H in a trap and in an electric field of 0.03, m = 2: a moment bootstrap for the energy, and which identities to add

An electron moves at distance r from a nucleus of charge 1 fixed at the origin. A harmonic trap of frequency 0.1 is centred on the origin. An electric field of 0.03 is parallel to z. E is the lowest level with angular momentum 2 about the z axis. In atomic units
  H = −∇²/2 + V, with V = −1/r + 3z/100 + r²/200.
A large variational calculation gives E ≈ 0.116651 (computed). The task is to prove a lower bound without a basis set.

The configurations are |z| ≤ r. The lowest state is unique and has no nodes beyond those that its symmetry forces, so it is χ times a function of r and z, where χ = (x + iy)². As ∇²χ = 0, ∇²(χf) = χΔf, where Δf = ∇²f + 2∇χ·∇f/χ. Then
  |∇r|² = 1, |∇z|² = 1, ∇r·∇z = z/r, Δr = 6/r, Δz = 0.

Let ψ be the lowest state, ⟨X⟩ the mean of X with weight |ψ|², and g = ∇ ln(ψ/χ). For any function f, ⟨f(H − E)⟩ = 0, which after integrating by parts reads
  ⟨f|g|²/2 + f(V − E) − Δf/4⟩ = 0.
For any vector field Y, integrating by parts gives
  ⟨Y·g + div Y/2⟩ = 0,
where div includes the weight |χ|², so that div(h∇v) = ∇h·∇v + hΔv. Here Y and ∇f must stay bounded near the charges, have no jumps, and grow at most like a power, so that no boundary term is left. The bootstrap keeps a few of these identities, forgets that they come from a wave function, and allows any probability distribution of the configuration and of g that satisfies them. The bound is the lowest energy of any allowed distribution. An identity that this distribution already satisfies can't improve it alone. One that it violates may not either, if other distributions tie with it. To prove a bound, add the identities with multipliers, so that f and Y become sums, and κ multiplies the virial theorem, ⟨|g|²/2 − V′/2⟩ = 0, where V′ is the derivative of V with respect to a dilation, which multiplies each term by its degree in length. Completing the square in g gives
  ⟨f(V − E) − κV′/2 − Δf/4 + div Y/2 − |Y|²/(2(f + κ))⟩ ≤ 0, provided that f ≥ 0 and f + κ ≥ 0.
So if the function in these brackets is nowhere negative with E₀ in place of E, then (E − E₀)⟨f⟩ ≥ 0, and E ≥ E₀. “Proved” means that this was verified rigorously for all configurations by Bernstein subdivision. Proved bounds are rounded down, and the gaps and their percentages come from the bounds and E as printed. Limits are for ε → 0⁺, and a vanishing probability can still add to a mean that is large there. The distributions are rounded, so they meet even the kept identities only to within about 3% of their terms.

Each round scans a list of 28 simple identities for single additions, taking each f with its matching Y. It also looks for groups, by adding all the identities up to some degree and, if they gain, dropping the least useful in turn. It sets aside additions that gain too little, are numerically doubtful, or would bring more than 6 new identities or 17 in all. Of the rest it keeps the one with the largest estimate of ln(old gap/new gap)/(n + 1), even if another has a better bound. Here n is the number of identities added, and the gap is to the computed E. Any other additions shown are picked afterwards, and only if their bounds are worse and don't nearly tie.

Start with (1) and (2):
  (1) f = 1: ⟨|g|²⟩/2 − ⟨1/r⟩ + 3⟨z⟩/100 + ⟨r²⟩/200 − E = 0.
  (2) Y = ∇r: ⟨∇r·g⟩ + 3⟨1/r⟩ = 0.
With f = 1 and Y = 0.6∇r, E ≥ −0.049 is proved, which leaves a gap of 0.17 to the computed E.

Round 1. Some of the candidate identities:
  (3) Y = ∇z: ⟨∇z·g⟩ = 0.
  (4) Y = z∇z: ⟨z∇z·g⟩ + 1/2 = 0.
  (5) Y = r∇r: ⟨r∇r·g⟩ + 7/2 = 0.
  (6) f = z: ⟨z|g|²⟩/2 − ⟨z/r⟩ + 3⟨z²⟩/100 + ⟨r²z⟩/200 − E⟨z⟩ = 0.
  (7) Y = z∇r: ⟨z∇r·g⟩ + 7⟨z/r⟩/2 = 0.
  (8) The virial theorem, from ⟨[H, G]⟩ = 0 for the generator G of dilations: ⟨|g|²⟩/2 − ⟨1/r⟩/2 − 3⟨z⟩/200 − ⟨r²⟩/200 = 0.
Adding identities to those kept so far would give (computed):
  (3), (4) and (5): E ≥ 0.106
  (6) and (7): E ≥ −0.029
  (8): no gain (meaning under about 1% of what is left to gain)
  (5): E ≥ −0.025
  (3): E ≥ 0.063
Keep (3), (4) and (5). Leaving one of them out would give, for example (computed):
  (3) and (5) alone: E ≥ 0.093
  (3) and (4) alone: E ≥ 0.075
With f = 1 and Y = (0.344 + 0.07r)∇r + (0.21 − 0.007z)∇z, E ≥ 0.1062 is proved, which leaves a gap of 0.010.

Round 2. Some of the candidate identities:
  (9) Y = r∇z: ⟨r∇z·g⟩ + ⟨z/r⟩/2 = 0.
Adding identities to those kept so far would give (computed):
  (8): no gain
  (9): E ≥ 0.1093
  (7): E ≥ 0.1098
Keep (7). With f = 1 and Y = (0.334 + 0.074r + 0.01z)∇r + (0.22 − 0.004z)∇z, E ≥ 0.1096 is proved, which leaves a gap of 0.0071.

Round 3. Some of the candidate identities:
  (10) f = r³: ⟨r³|g|²⟩/2 − 6⟨r⟩ − ⟨r²⟩ + 3⟨r³z⟩/100 + ⟨r⁵⟩/200 − E⟨r³⟩ = 0.
  (11) Y = r³∇r: ⟨r³∇r·g⟩ + 9⟨r²⟩/2 = 0.
Adding identities to those kept so far would give (computed):
  (8): no gain
  (10) and (11): E ≥ 0.1150
  (9): E ≥ 0.1100
Keep (10) and (11). Leaving one of them out would give, for example (computed):
  (10) alone: no gain
With f = 1 + 0.0004r³ and Y = (0.3337 + 0.0689r + 0.014z + 0.0006r³)∇r + (0.2248 − 0.006z)∇z, E ≥ 0.11496 is proved, which leaves a gap of 0.0017.

Round 4. Some of the candidate identities:
  (12) f = r: ⟨r|g|²⟩/2 − 3⟨1/r⟩/2 − 1 + 3⟨rz⟩/100 + ⟨r³⟩/200 − E⟨r⟩ = 0.
Adding identities to those kept so far would give (computed):
  (8), (9) and (12): E ≥ 0.11554
  (8): E ≥ 0.11518
  (9): E ≥ 0.11524
  (6): no gain
Keep (8), (9) and (12). Leaving one of them out would give, for example (computed):
  (8) and (12) alone: E ≥ 0.11519
  (9) and (12) alone: E ≥ 0.11542
With f = 1 − 0.007r + 0.000425r³, Y = (0.3352 + 0.0625r + 0.0074z + 0.0006r³)∇r + (0.18017 + 0.01r − 0.003z)∇z and κ = 0.03, E ≥ 0.1155 is proved, which leaves a gap of 0.0012.

Round 5. Some of the candidate identities:
  (13) Y = r²∇r: ⟨r²∇r·g⟩ + 4⟨r⟩ = 0.
  (14) Y = r²∇z: ⟨r²∇z·g⟩ + ⟨z⟩ = 0.
  (15) Y = z²∇r: ⟨z²∇r·g⟩ + 4⟨z²/r⟩ = 0.
Adding identities to those kept so far would give (computed):
  (13): E ≥ 0.11643
  (14): no gain
  (15): no gain
Keep (13). With f = 1 + 0.204r + 0.000189r³, Y = (0.471 + 0.1177r + 0.0065z + 0.017r² + 0.00043r³)∇r + (0.1301 + 0.07r − 0.00228z)∇z and κ = 0.2, E ≥ 0.11641 is proved, which leaves a gap of 0.00024.

Round 6. Some of the candidate identities:
  (16) f = z²: ⟨z²|g|²⟩/2 − 1/2 − ⟨z²/r⟩ + 3⟨z³⟩/100 + ⟨r²z²⟩/200 − E⟨z²⟩ = 0.
  (17) Y = rz∇r: ⟨rz∇r·g⟩ + 4⟨z⟩ = 0.
  (18) Y = z³∇z: ⟨z³∇z·g⟩ + 3⟨z²⟩/2 = 0.
Adding identities to those kept so far would give (computed):
  (14): E ≥ 0.116441
  (15) and (16): E ≥ 0.116511
  (17): E ≥ 0.116437
  (6): E ≥ 0.116441
  (18): no gain
Keep (15) and (16). Leaving one of them out would give, for example (computed):
  (15) alone: E ≥ 0.116485
  (16) alone: E ≥ 0.116437
With f = 1 + 0.196r + 0.00015z² + 0.000096r³, Y = (0.46479 + 0.11626r + 0.01452z + 0.017r² + 0.00033z² + 0.00026r³)∇r + (0.1844 + 0.055r − 0.00447z)∇z and κ = 0.18, E ≥ 0.116506 is proved, which leaves a gap of 0.00015.
One more round was tried, but did not end in a better proved bound.

With 14 identities, the gap is 0.088% of the first one.